Choosing N-representability conditions beyond P, Q and G: 6 electrons in 6 orbitals of allylamine with its C2–C3 bond stretched to 1.70 Å

Allylamine (C₃H₇N, SMILES C=CCN, with its heavy atoms numbered from the left), with its C2–C3 bond stretched from 1.50 to 1.70 Å. Bond lengths in Å: C1–C2 1.32; C2–H7 1.08. We keep 6 electrons in 6 atom-centred combinations of RHF/6-31G orbitals, and freeze the other 26. They are 1 = sp(C2→H7), 2 = s(H7), 3 = sp(C2→C3), 4 = sp(C3→C2), 5 = p(C1), 6 = p(C2).

H = Σ h_pq E_pq + ½ Σ (pq|rs)(E_pq E_rs − δ_qr E_ps), where E_pq = a_p†a_q + b_p†b_q, and a and b annihilate up and down electrons. Our bounds are for this finite model, defined by these rounded integrals, with h_pq = h_qp, (pq|rs) = (qp|rs) = (rs|pq) and all others zero. Repulsion integrals under 2 were replaced by their mean field. All energies are in millihartree.
h11 = −2762, h22 = −2051, h33 = −2704, h44 = −1976, h55 = −1747, h66 = −2526, h12 = −408, h13 = −112, h14 = −53, h15 = 1, h16 = 1, h23 = −47, h24 = −34, h34 = −344, h35 = 3, h36 = 6, h45 = 2, h46 = 5, h56 = −101
(11|11) = 820, (11|22) = 499, (11|33) = 631, (11|44) = 334, (11|55) = 315, (11|66) = 619, (22|22) = 814, (22|33) = 363, (22|44) = 237, (22|55) = 229, (22|66) = 377, (33|33) = 766, (33|44) = 445, (33|55) = 310, (33|66) = 594, (44|44) = 749, (44|55) = 213, (44|66) = 337, (55|55) = 602, (55|66) = 330, (66|66) = 615
(12|12) = 13, (13|13) = 61, (14|14) = 3, (15|15) = 2, (16|16) = 70, (23|23) = 7, (26|26) = 4, (34|34) = 12, (35|35) = 2, (36|36) = 63, (46|46) = 2, (56|56) = 6
(11|13) = 20, (11|14) = 18, (11|23) = 6, (11|24) = −2, (11|34) = −10, (11|36) = −2, (11|56) = −21, (22|12) = 20, (22|13) = 14, (22|14) = 12, (22|23) = −29, (22|24) = −2, (22|34) = −2, (22|56) = −7, (33|12) = −22, (33|13) = 21, (33|14) = 4, (33|23) = 26, (33|24) = −2, (33|34) = 10, (33|35) = 2, (33|36) = −2, (33|46) = −2, (33|56) = −19, (44|12) = −6, (44|13) = 18, (44|14) = −17, (44|23) = 16, (44|24) = −3, (44|34) = 7, (44|36) = −2, (44|46) = −3, (44|56) = −6, (55|12) = −6, (55|13) = −28, (55|14) = 5, (55|23) = 8, (55|24) = −2, (55|56) = −13, (66|12) = −12, (66|13) = 8, (66|14) = 10, (66|23) = 14, (66|34) = −2, (66|56) = −14
(12|13) = 5, (12|23) = −4, (13|14) = −4, (13|23) = −5, (13|34) = 4, (13|56) = −5, (15|16) = −7, (15|36) = −5, (16|26) = 3, (16|35) = −5, (16|36) = 31, (16|46) = 3, (26|36) = 3, (35|36) = −5, (36|45) = 2, (36|46) = 2

How cheaply can we bound the energy E of the lowest singlet to within 0.2? The variational 2-RDM (two-electron reduced density matrix) lower bound, or bootstrap, is a semidefinite program. Its unknowns are the one- and two-body moments (expectation values), and it minimizes ⟨H⟩ under conditions that the true state meets. The moments that it finds, the minimizer, need not be those of any state. They can be taken real, and averaged over spin rotations. We start with the sum rules ⟨N⟩ = 6, ⟨E_pq N⟩ = 6⟨E_pq⟩ and ⟨S²⟩ = 0, and with ⟨O†O⟩ ≥ 0 for every O that removes two electrons (the P condition), adds two (Q) or moves one (G). At each step we try further conditions, going on to larger ones, up to a limit, if none gains much. We shortlist them by their results, and from that list keep the cheapest that meets the target, or else the cheapest that gains at least three quarters as much as the best.

For orbital 1, say, α1 = a1†a1, β1 = b1†b1, α1′ = 1 − α1, n1 = E11, q1 = n1 − 1, S1 is its spin, and s1 projects on single occupation. A configuration lists the number of electrons in each orbital. The upper bound comes from a trial state, here the lowest singlet eigenvector, at −9540.393. Its main configurations, with their weights rounded down, are 111111 24.4%, 201111 10.8%, 112011 8.5%, 110211 7.1%, 021111 6.6%, 111120 5.5%. Numbers are computed in floating point unless they are called proved. Proved bounds are rounded outwards. Unproved energies and gains can be off by 1 in their last digit, as we round them so that they add up. Working uses the printed numbers, an expectation value given without working uses the unrounded moments, and a 0 may be a small number rounded.

Step 1. P, Q and G give −9546.189, which leaves a gap of 5.796. We show a few of the moments, rounded, in units of 10⁻⁴. We mostly pick ones that differ a lot from the trial state's, or that a test below depends on.
moment | meaning | trial state | minimizer
S1·S2 | spin correlation of sp(C2→H7) and s(H7) | −4332 | −4419
S3·S4 | spin correlation of sp(C2→C3) and sp(C3→C2) | −4520 | −4591
S3·S6 | spin correlation of sp(C2→C3) and p(C2) | 209 | 258
S4·S5 | spin correlation of sp(C3→C2) and p(C1) | 209 | 255
S5·S6 | spin correlation of p(C1) and p(C2) | −5151 | −5200
E61E53 | electrons from sp(C2→H7) to p(C2) and from sp(C2→C3) to p(C1) | 44 | 266
E62E54 | electrons from s(H7) to p(C2) and from sp(C3→C2) to p(C1) | 27 | 249
Against the trial state, the minimizer changes the terms of H that move no electrons by −8.38. Among the others, it saves most on moving an electron from sp(C2→H7) to sp(C2→C3) (−1.22), then two electrons from sp(C2→H7) and sp(C2→C3) to p(C1) and p(C2) (−0.44), then a pair from sp(C2→H7) to sp(C2→C3) (−0.38).

Erdahl's T1 condition is ⟨O†O + OO†⟩ ≥ 0 for any sum O of products of three annihilators. The three-body terms cancel. T2 is like T1, but for products of a creator followed by two annihilators. The negative eigenvalues of the whole T1 matrix, over spin orbitals, add up to −1389 in those units, with most weight on products of the orbitals 126 (6%), 346 (6%), 234 (6%) and 345 (5%). Those of T2 add up to −6096, led by 6†56 (3%), 5†56 (3%), 5†12 (3%) and 5†34 (3%).

To find the numbered tests, we scan thousands of simple inequalities at the minimizer, and pick a few that it breaks, favouring short ones with a large estimated gain. For contrast, we sometimes add one that it meets.

(1) This tests the amplitude for moving two electrons from s(H7) and sp(C2→C3) to p(C1) and p(C2) with the T1 operators u = a1a5a6, v = a2a3a4 and w = a4a5a6, writing (u,v) for ⟨u†v + vu†⟩.
(u,u) = ⟨α1α5α6 + α1′α5′α6′⟩ = ⟨1 − α1 − α5 − α6 + α1α5 + α1α6 + α5α6⟩ = 10000 − 5510 − 5113 − 4886 + 2787 + 2718 + 7 = 3
(v,v) = ⟨α2α3α4 + α2′α3′α4′⟩ = ⟨1 − α2 − α3 − α4 + α2α3 + α2α4 + α3α4⟩ = 10000 − 4492 − 5170 − 4829 + 2346 + 2144 + 4 = 3
(w,w) = ⟨α4α5α6 + α4′α5′α6′⟩ = ⟨1 − α4 − α5 − α6 + α4α5 + α4α6 + α5α6⟩ = 10000 − 4829 − 5113 − 4886 + 2495 + 2331 + 7 = 5
(u,v) = 0
(u,w) = ⟨−a4†a1 + a4†a1α5 + a4†a1α6⟩ = −26 + 16 + (−3) = −13
(v,w) = ⟨a5†a6†a3a2⟩ = −15
For O = u + v + w, (O,O) = 3 + 3 + 5 + 2(0) + 2(−13) + 2(−15) = −45, which is impossible. The trial state gives 10.7.

(2) This tests the amplitude for moving two electrons from s(H7) and sp(C3→C2) to p(C1) and p(C2) with the T2 operators u = b1†a1a2, v = b4†a5a6 and w = b5†a2a5.
(u,u) = ⟨α1β1′α2 + α1′β1α2′⟩ = ⟨β1 − α1β1 + α1α2 − β1α2⟩ = 5510 − 2563 + 6 − 2951 = 2
(v,v) = ⟨β4′α5α6 + β4α5′α6′⟩ = ⟨β4 − β4α5 − β4α6 + α5α6⟩ = 4829 − 2325 − 2507 + 7 = 4
(w,w) = ⟨α2α5β5′ + α2′α5′β5⟩ = ⟨β5 + α2α5 − α2β5 − α5β5⟩ = 5113 + 2323 − 2179 − 1631 = 3626
(u,v) = 0
(u,w) = ⟨a1†b5†b1a5⟩ = 153
(v,w) = ⟨a6†b5†b4a2⟩ = 126
For O = 18u + 9v − w, (O,O) = 324(2) + 81(4) + 3626 + 324(0) − 36(153) − 18(126) = −3178, which is impossible. The trial state gives 2950.

T2′ extends T2 by letting each of its two squares add its own single annihilators, on any of the same orbitals, to O. Braces limit O to some orbitals. Three sets in braces give the orbitals for each of O's three factors. Doublet or quartet limits O to that spin. The stability condition is ⟨[O†, [H, O]]⟩ ≥ 0 for every combination O of the E_pq, which keeps N and S and so can't lower the energy.
A condition's cost is its number of Lagrange multipliers: one for an equation or inequality, and r(r + 1)/2 for each spin block with r rows, which makes 2034 for P, Q and G. Its least eigenvalue is that of its matrix at the current minimizer, in the moments' units, with a row for each distinct product of operators. Its gain is the rise in the bound when we add it and solve again.
To search for good orbitals for a type of condition, we estimate the gains of many choices, solve with up to three of the most promising, and list the best. Other candidates may just take the orbitals of a numbered test. In all we solve with 15 conditions, and list 7.
condition | cost | least eigenvalue | gain
(1) with any coefficients | 6 | −15 | 0.283
T2′ on {1,2} | 81 | 0.91 | 0.000
T1 on {1,6}{3,6}{4,5} | 126 | −30 | 1.029
doublet T2 on {1,2,3,4}†{5,6}{5,6} | 136 | −39 | 1.306
T2 on {1,4,5}†{1,5}{2,6} | 378 | −14 | 0.551
doublet T1 on {4,5}{1,5,6}{1,3,4,6} | 435 | −36 | 2.066
stability condition | 666 | – | 0.000
Nothing comes from the stability condition, since P, Q and G are the same in any orbitals, so that no rotation of the minimizer can lower its energy. We keep doublet T1 on {4,5}{1,5,6}{1,3,4,6}, and the gap falls to 3.730.

Step 2.
moment | meaning | trial state | minimizer
S1·S2 | spin correlation of sp(C2→H7) and s(H7) | −4332 | −4393
S1·S5 | spin correlation of sp(C2→H7) and p(C1) | −196 | −231
S1·S6 | spin correlation of sp(C2→H7) and p(C2) | 183 | 226
S2·S6 | spin correlation of s(H7) and p(C2) | −196 | −233
E31 | an electron from sp(C2→H7) to sp(C2→C3) | 305 | 309

The negative eigenvalues of T1 add up to −812, led by 126 (8%), 125 (7%), 123 (7%) and 124 (7%). Those of T2 add up to −3124, led by 6†12 (3%), 5†12 (3%), 3†12 (3%) and 1†12 (2%).

(3) This tests the spins and occupations of sp(C2→H7), s(H7) and p(C1) with the T2 operators u = b1†a1a2 and v = b5†a2a5.
(u,u) = ⟨α1β1′α2 + α1′β1α2′⟩ = ⟨β1 − α1β1 + α1α2 − β1α2⟩ = 5507 − 2577 + 5 − 2934 = 1
(v,v) = ⟨α2α5β5′ + α2′α5′β5⟩ = ⟨β5 + α2α5 − α2β5 − α5β5⟩ = 5105 + 2318 − 2173 − 1639 = 3611
(u,v) = ⟨a1†b5†b1a5⟩ = 154
For O = 20u − v, (O,O) = 400(1) + 3611 − 40(154) = −2149, which is impossible. The trial state gives 2964.

(4) This tests the amplitude for moving an electron from sp(C2→H7) to sp(C2→C3) with the T1 operators u = a1a2b6, v = b1a2a6 and w = a2b3a6.
(u,u) = ⟨α1α2β6 + α1′α2′β6′⟩ = ⟨1 − α1 − α2 − β6 + α1α2 + α1β6 + α2β6⟩ = 5
(v,v) = ⟨β1α2α6 + β1′α2′α6′⟩ = ⟨1 − β1 − α2 − α6 + β1α2 + β1α6 + α2α6⟩ = 2778
(w,w) = ⟨α2β3α6 + α2′β3′α6′⟩ = ⟨1 − α2 − β3 − α6 + α2β3 + α2α6 + β3α6⟩ = 2419
(u,v) = ⟨−a1†b6†b1a6⟩ = 151
(u,w) = ⟨a6†b3†b6a1⟩ = −82
(v,w) = ⟨b3†b1 − b3†b1α2 − b3†b1α6⟩ = 83
For O = 20u − v + w, (O,O) = 400(5) + 2778 + 2419 − 40(151) + 40(−82) − 2(83) = −2289, which is impossible. The trial state gives 4205. Mixing in 2289/6494 ≈ 35% of the trial state would repair it, so alone it can close at most that much of the gap.

We solve with 15 conditions, and list 8.
condition | cost | least eigenvalue | gain
(4) alone | 1 | – | 0.119
(4) with any coefficients | 6 | −6.7 | 0.150
T2′ on {1,2} | 81 | 0.89 | 0.000
(3) for every choice of orbitals | 120 | – | 0.202
T1 on {1,3}{1,6}{2,5} | 126 | −18 | 0.574
doublet T2 on {1,2}†{1,2}{5,6} | 136 | −19 | 0.297
doublet T1 on {1,3}{2,4}{1,2,3,4} | 136 | −20 | 0.711
T2 on {1,2,5} | 423 | −6.2 | 0.252
We keep T1 on {1,3}{1,6}{2,5}, and the gap falls to 3.156.

Step 3.
moment | meaning | trial state | minimizer
S2·S6 | spin correlation of s(H7) and p(C2) | −196 | −231
S3·S5 | spin correlation of sp(C2→C3) and p(C1) | −225 | −257
S4·S6 | spin correlation of sp(C3→C2) and p(C2) | −226 | −259
E31 | an electron from sp(C2→H7) to sp(C2→C3) | 305 | 392
E41E32 | electrons from sp(C2→H7) to sp(C3→C2) and from s(H7) to sp(C2→C3) | 102 | 207

The negative eigenvalues of T1 add up to −621, led by 126 (8%), 124 (8%), 125 (7%) and 234 (6%). Those of T2 add up to −2560, led by 6†12 (3%), 5†12 (3%), 3†12 (2%) and 6†34 (2%).

(5) The spin of s(H7) can couple to sp(C2→H7) only while that holds one electron, and S1·S2 is −¾ in a singlet and ¼ in a triplet. So S1·S2 ≥ −¾ s1.
⟨¾ s1 + S1·S2⟩ = ¾(5826) + (−4361) = 8.5, so it holds. The trial state gives 17.3.

(6) This tests the amplitude for moving two electrons from sp(C2→H7) and s(H7) to sp(C2→C3) and sp(C3→C2) with the T1 operators u = a1a2a5 and v = a3a4a5.
(u,u) = ⟨α1α2α5 + α1′α2′α5′⟩ = ⟨1 − α1 − α2 − α5 + α1α2 + α1α5 + α2α5⟩ = 10000 − 5507 − 4490 − 5111 + 8 + 2790 + 2312 = 2
(v,v) = ⟨α3α4α5 + α3′α4′α5′⟩ = ⟨1 − α3 − α4 − α5 + α3α4 + α3α5 + α4α5⟩ = 10000 − 5167 − 4831 − 5111 + 11 + 2617 + 2482 = 1
(u,v) = ⟨a3†a4†a2a1⟩ = −7
For O = u + v, (O,O) = 2 + 1 + 2(−7) = −11, which is impossible. The trial state gives 4.6. So alone it can close at most 11/15.6 ≈ 71% of the gap.

(7) This tests the amplitude for moving two electrons from sp(C2→H7) and s(H7) to p(C1) and p(C2) with the T2 operators u = b6†a1a2, v = b6†a3a4, w = b5†a1a2 and x = b1†a1a5.
(u,u) = ⟨α1α2β6′ + α1′α2′β6⟩ = ⟨β6 + α1α2 − α1β6 − α2β6⟩ = 4
(v,v) = ⟨α3α4β6′ + α3′α4′β6⟩ = ⟨β6 + α3α4 − α3β6 − α4β6⟩ = 5
(w,w) = ⟨α1α2β5′ + α1′α2′β5⟩ = ⟨β5 + α1α2 − α1β5 − α2β5⟩ = 7
(x,x) = ⟨α1β1′α5 + α1′β1α5′⟩ = ⟨β1 − α1β1 + α1α5 − β1α5⟩ = 2765
(u,v) = ⟨a3†a4†a2a1⟩ = −7
(u,w) = ⟨b6†b5 − b6†b5α1 − b6†b5α2⟩ = −7
(u,x) = ⟨−a5†b6†b1a2⟩ = −109
(v,w) = 0
(v,x) = 0
(w,x) = ⟨−a5†b5†b1a2⟩ = 33
For O = 20u + 12v + 9w + x, (O,O) = 400(4) + 144(5) + 81(7) + 2765 + 480(−7) + 360(−7) + 40(−109) + 216(0) + 24(0) + 18(33) = −3994, which is impossible. The trial state gives 3996. So alone it can close at most 3994/7990 ≈ 50% of the gap.

We can ask that a few orbitals have a positive reduced density matrix, with only the electron numbers and spins that the other orbitals can complete. Its higher moments are new unknowns, shared with any other condition on those orbitals. A density matrix has a row for each allowed state. Higher moments are chosen to make the least eigenvalue as large as possible, even where kept conditions share them.
We solve with 24 conditions, and list 12. From a long list like this one we also drop some at random, but never the best of all.
condition | cost | least eigenvalue | gain
(7) alone | 1 | – | 0.104
(6) alone | 1 | – | 0.129
(6) with any coefficients | 3 | −5.7 | 0.129
(7) with any coefficients | 10 | −6.9 | 0.143
(5) for every choice of orbitals | 30 | – | 0.000
doublet T1 on {2,4}{1,2,3}{1,2,4} | 136 | −18 | 0.632
doublet T1 on {1,3}{2,4}{1,2,3,4} | 136 | −18 | 0.582
density matrices of {1,2,3}, {1,2,4} and {2,3,4} | 315 | −1.3 | 0.684
T1 on {1,6}{1,3,6}{2,3,5,6} | 328 | −16 | 0.684
density matrices of {1,2,3}, {1,2,4}, {1,3,4} and {2,3,4} | 420 | −1.3 | 0.773
T1 on {1,2,3,4,5} | 875 | −24 | 1.167
T2′ on {1,2,4}†{1,3}{1,2,3,4} | 1110 | −23 | 0.635
We keep T1 on {1,2,3,4,5}, and the gap falls to 1.989.

Step 4.
moment | meaning | trial state | minimizer
S1·S6 | spin correlation of sp(C2→H7) and p(C2) | 183 | 204
S2·S5 | spin correlation of s(H7) and p(C1) | 182 | 204
S2·S6 | spin correlation of s(H7) and p(C2) | −196 | −217
E31 | an electron from sp(C2→H7) to sp(C2→C3) | 305 | 370
E61² | a pair from sp(C2→H7) to p(C2) | −73 | −136
Against the trial state, the minimizer changes the terms of H that move no electrons by −2.07. Among the others, it saves most on moving an electron from sp(C2→H7) to sp(C2→C3) (−1.53).

The negative eigenvalues of T1 add up to −302, led by 126 (11%), 125 (9%), 345 (8%) and 346 (7%). Those of T2 add up to −1371, led by 5†12 (4%), 6†12 (3%), 5†56 (3%) and 6†56 (3%).

We solve with 11 conditions, and list 5.
condition | cost | least eigenvalue | gain
doublet T2 on {5,6}†{5,6}{1,2,3} | 300 | −5.0 | 0.020
density matrices of {1,2,3}, {1,2,4} and {1,2,5} | 315 | −0.11 | 0.030
T2′ on {1,2,3} | 606 | 1.5 | 0.000
doublet T1 on {1,6}{4,5,6}{1,2,3,4,5} | 820 | −14 | 0.453
T1 on {1,6}{2,4,5}{1,2,3,4,6} | 940 | −14 | 0.558
We keep doublet T1 on {1,6}{4,5,6}{1,2,3,4,5}, and the gap falls to 1.536.

Step 5.
moment | meaning | trial state | minimizer
S2·S6 | spin correlation of s(H7) and p(C2) | −196 | −208
S3·S5 | spin correlation of sp(C2→C3) and p(C1) | −225 | −237
S4·S6 | spin correlation of sp(C3→C2) and p(C2) | −226 | −239
E31 | an electron from sp(C2→H7) to sp(C2→C3) | 305 | 323
E61² | a pair from sp(C2→H7) to p(C2) | −73 | −111

The negative eigenvalues of T1 add up to −218, led by 346 (12%), 126 (10%), 125 (10%) and 345 (8%). Those of T2 add up to −938, led by 5†12 (4%), 5†34 (3%), 6†12 (3%) and 6†34 (3%).

We solve with 18 conditions, and list 9.
condition | cost | least eigenvalue | gain
doublet T1 on {1,2,5,6} | 210 | −4.4 | 0.009
T1 on {2}{1,2,3,5}{1,4,5,6} | 345 | −3.9 | 0.127
density matrices of {1,2,3}, {1,2,4}, {1,2,5} and {1,2,6} | 420 | −0.27 | 0.014
doublet T2 on {1,2,3,4}†{1,2}{5,6} | 528 | −5.7 | 0.045
T2′ on {1,2,3} | 606 | 1.3 | 0.000
T1 on {1,6}{2,4,5}{1,2,3,4,6} | 940 | −5.7 | 0.173
density matrices of {1,2,3,5} and {1,2,3,6} | 1720 | −0.18 | 0.429
T2 on {1,2,5,6} | 2380 | −6.2 | 0.011
all of T1 | 2695 | −13 | 0.735
We keep all of T1, and the gap falls to 0.801.

Step 6.
moment | meaning | trial state | minimizer
q1q5 | excess electrons in sp(C2→H7) times excess electrons in p(C1) | 205 | 228
q1q6 | excess electrons in sp(C2→H7) times excess electrons in p(C2) | −210 | −235
q2q5 | excess electrons in s(H7) times excess electrons in p(C1) | −209 | −233
E31 | an electron from sp(C2→H7) to sp(C2→C3) | 305 | 315
E31² | a pair from sp(C2→H7) to sp(C2→C3) | −58 | −73

The negative eigenvalues of T2 add up to −295, led by 6†56 (4%), 5†56 (4%), 5†66 (4%) and 6†55 (4%).

We solve with 7 conditions, and list 5.
condition | cost | least eigenvalue | gain
density matrices of {1,2,3,5} and {1,2,3,6} | 1720 | −0.05 | 0.132
quartet T2 on {1,2,4,5,6}†{1,3,4,5,6}{2,3,4,5,6} | 2850 | −4.2 | 0.214
T2′ on {1,2,3,6} | 2928 | −1.5 | 0.049
doublet T2 on {1,2,4,5,6}†{1,3,5,6}{3,4,5,6} | 6670 | −6.1 | 0.054
T2 on {1,3,4,5,6}†{1,2,3,5,6}{2,3,4,5,6} | 17385 | −8.4 | 0.343
We keep T2 on {1,3,4,5,6}†{1,2,3,5,6}{2,3,4,5,6}, and the gap falls to 0.458.

We stop here, as the conditions have grown too costly.

These six additions cost 22336, and fall short of the target. Leaving out each addition in turn would lose 0.000, 0.000, 0.000, 0.000, 0.187 and 0.343. For comparison, P, Q and G would leave 0.801 with all of T1 at a cost of 2695, or 0.076 with all of T2′ at a cost of 30201.

For the conditions that we kept, the Lagrange multipliers write H as a constant plus terms with nonnegative expectation values (a sum-of-squares certificate, too long to print). Rounding them and the trial state, checking in exact arithmetic and rounding the result outwards proves −9540.851 ≤ E ≤ −9540.392.
Evaluating the certificate in the trial state shows where the remaining gap is, rounded so as to add up: 0.016 in P, 0.039 in Q, 0.142 in G, 0.102 in all of T1 and 0.159 in T2 on {1,3,4,5,6}†{1,2,3,5,6}{2,3,4,5,6}. The other conditions have under 0.001 each.